A lower bound from overlapping impurity models for an acyclic C₁₄H₁₆ non-Kekulé diradical in the Hubbard model

The molecule is C₁₄H₁₆, with the SMILES [CH2]C=CC(=C)C=CC=C(C=C)C([CH2])=C. Its 14 carbons, numbered in that order, have one π orbital each, and the 13 bonds are 1–2–3–4–5, 6–7–8–9–10–11, 12–13, 4–6, 9–12 and 12–14. The Hamiltonian is H = −t Σ hᵢⱼ + U Σ nᵢ↑nᵢ↓, where hᵢⱼ = Σσ (c†ᵢσ cⱼσ + h.c.) hops along a bond. Here t = 1 and U = 2, so energies are in units of t.

We bound E₀, the lowest energy of this finite lattice model with 14 π electrons, by writing H as small impurity models plus free electrons.

Bounds are rounded outwards (lower ones down, upper ones up). Gaps and their percentages come from the printed numbers.

The Hückel levels are ±2.146, ±1.958, ±1.414, ±1.202, ±1, ±0.343 and 0 (twice), so 14 free electrons leave an open shell, with two in the two orbitals at 0. The best determinant found, which breaks spin symmetry with |n↑ − n↓| up to 0.71, gives −9.897 and a matrix-product state of bond dimension 320 gives E₀ ≤ −10.699. The difference, 0.802, serves as the correlation energy.

Let P be the spin-summed density matrix of free electrons at a temperature τ. For τ = 0.5, the best of seven tried for single atoms, the chemical potential is 0.00 and the occupations, each rounded from its full value, are 1.97, 1.96, 1.89, 1.83, 1.76, 1.33, 1.00 (×2), 0.67, 0.24, 0.17, 0.11, 0.04 and 0.03. In P, atom i is tied to just one other orbital, its bath fᵢ ∝ Σ Pᵢⱼcⱼ over j ≠ i. Since 2n↑n↓ = (n − 1)² + (n − 1), we take from H, for each atom, the two-orbital piece (nᵢ − 1)² − vΣσ(c†ᵢσfᵢσ + h.c.), with fᵢ normalized. What remains has no interaction, and the lowest energies of all the parts add up to a lower bound, although the fᵢ overlap. A piece's lowest energy is 0.5 − √(0.25 + 4v²). Below, fᵢ is row i of 100P, rounded and without its smallest entries, for the first of the equivalent atoms; v is tuned; and the slack is the piece's mean in the symmetry-averaged trial state less its bound.

atoms | fᵢ ∝ | v | energy ≥ | slack
1 | 65c₂ − 9c₄ | 0.31 | −0.2965 | 0.094
2 | 65c₁ + 55c₃ − 9c₅ − 7c₆ | 0.78 | −1.1382 | 0.054
3 | 55c₂ + 48c₄ − 8c₇ | 0.36 | −0.3766 | 0.138
4 | 58c₅ + 48c₃ + 48c₆ − 9c₁ − 8c₈ | 0.73 | −1.0433 | 0.067
5 | 58c₄ − 10c₇ − 9c₂ | 0.27 | −0.2360 | 0.105
6 | 57c₇ + 48c₄ − 9c₉ − 7c₂ | 0.41 | −0.4605 | 0.101
7 | 57c₆ + 56c₈ − 10c₅ − 8c₃ − 8c₁₀ − 6c₁₂ | 0.55 | −0.7084 | 0.071
8 | 56c₇ + 51c₉ − 10c₁₁ − 8c₄ − 8c₁₃ − 8c₁₄ | 0.43 | −0.4948 | 0.086
9 | 51c₈ + 49c₁₀ + 41c₁₂ − 9c₆ | 0.49 | −0.6002 | 0.110
10 | 67c₁₁ + 49c₉ − 8c₇ − 7c₁₃ − 7c₁₄ | 0.65 | −0.8929 | 0.048
11 | 67c₁₀ − 10c₈ − 7c₁₂ | 0.37 | −0.3931 | 0.054
12 | 57c₁₃ + 57c₁₄ + 41c₉ − 7c₁₁ − 6c₇ | 0.96 | −1.4841 | 0.072
13, 14 | 57c₁₂ − 8c₈ − 7c₁₀ | 0.25 | −0.2072 | 0.108

The 14 pieces add up to at least −8.539. H's one-body matrix less theirs has eigenvalues e = ±0.8701, ±0.6234, ±0.2003, ±0.0708, ±0.0193, ±0.0019 and 0 (twice), and the remainder is Σ e(n − 1) over those orbitals. With 14 electrons Σ e(n − 1) is at least −3.572, so E₀ ≥ −3.572 − 8.539 = −12.111. The 14 pieces' slacks add up to 1.216, which is 86% of the 1.412 between this and the upper bound.

With P unrounded, τ sets how far the baths reach. A piece can also be a bond with its baths (orthogonalized to it and each other), any one-body terms and tuned shares of U. Each bound is found and verified in about 0.2 s for atoms and 0.8 s for bonds, and gaps are shares of the correlation energy.

τ | neighbours' share of Σ Pᵢⱼ², i ≠ j | E₀ ≥ from 14 atoms | gap | E₀ ≥ from 13 bonds | gap
0.1 | 89% | −12.680 | 247% | −11.230 | 66%
0.2 | 92% | −12.390 | 211% | −11.228 | 66%
0.3 | 95% | −12.179 | 185% | −11.214 | 64%
0.5 | 97% | −12.118 | 177% | −11.126 | 53%
0.7 | 99% | −12.208 | 188% | −11.087 | 48%
1 | 99.5% | −12.336 | 204% | −11.118 | 52%
2 | >99.9% | −12.514 | 226% | −11.230 | 66%

At τ = 0.7, the 15 connected triples with their baths (up to six orbitals, 33 s) give E₀ ≥ −10.890, a gap of 24%. Without baths, the bounds and gaps are −16.126 (677%) for atoms, −14.206 (437%) for bonds, −12.409 (213%) for triples and −11.305 (76%) for connected sets of four. At best, −10.890 ≤ E₀ ≤ −10.699. At other U, the best of those temperatures give:

U | best determinant | E₀ ≤ | τ | E₀ ≥ from atoms | gap | τ | E₀ ≥ from bonds | gap
1 | −12.876 | −13.126 | 0.2 | −13.873 | 299% | 0.1 | −13.324 | 79%
4 | −6.039 | −7.348 | 1 | −9.331 | 151% | 1 | −7.882 | 41%
8 | −3.191 | −4.215 | 2 | −5.922 | 167% | 2 | −4.648 | 42%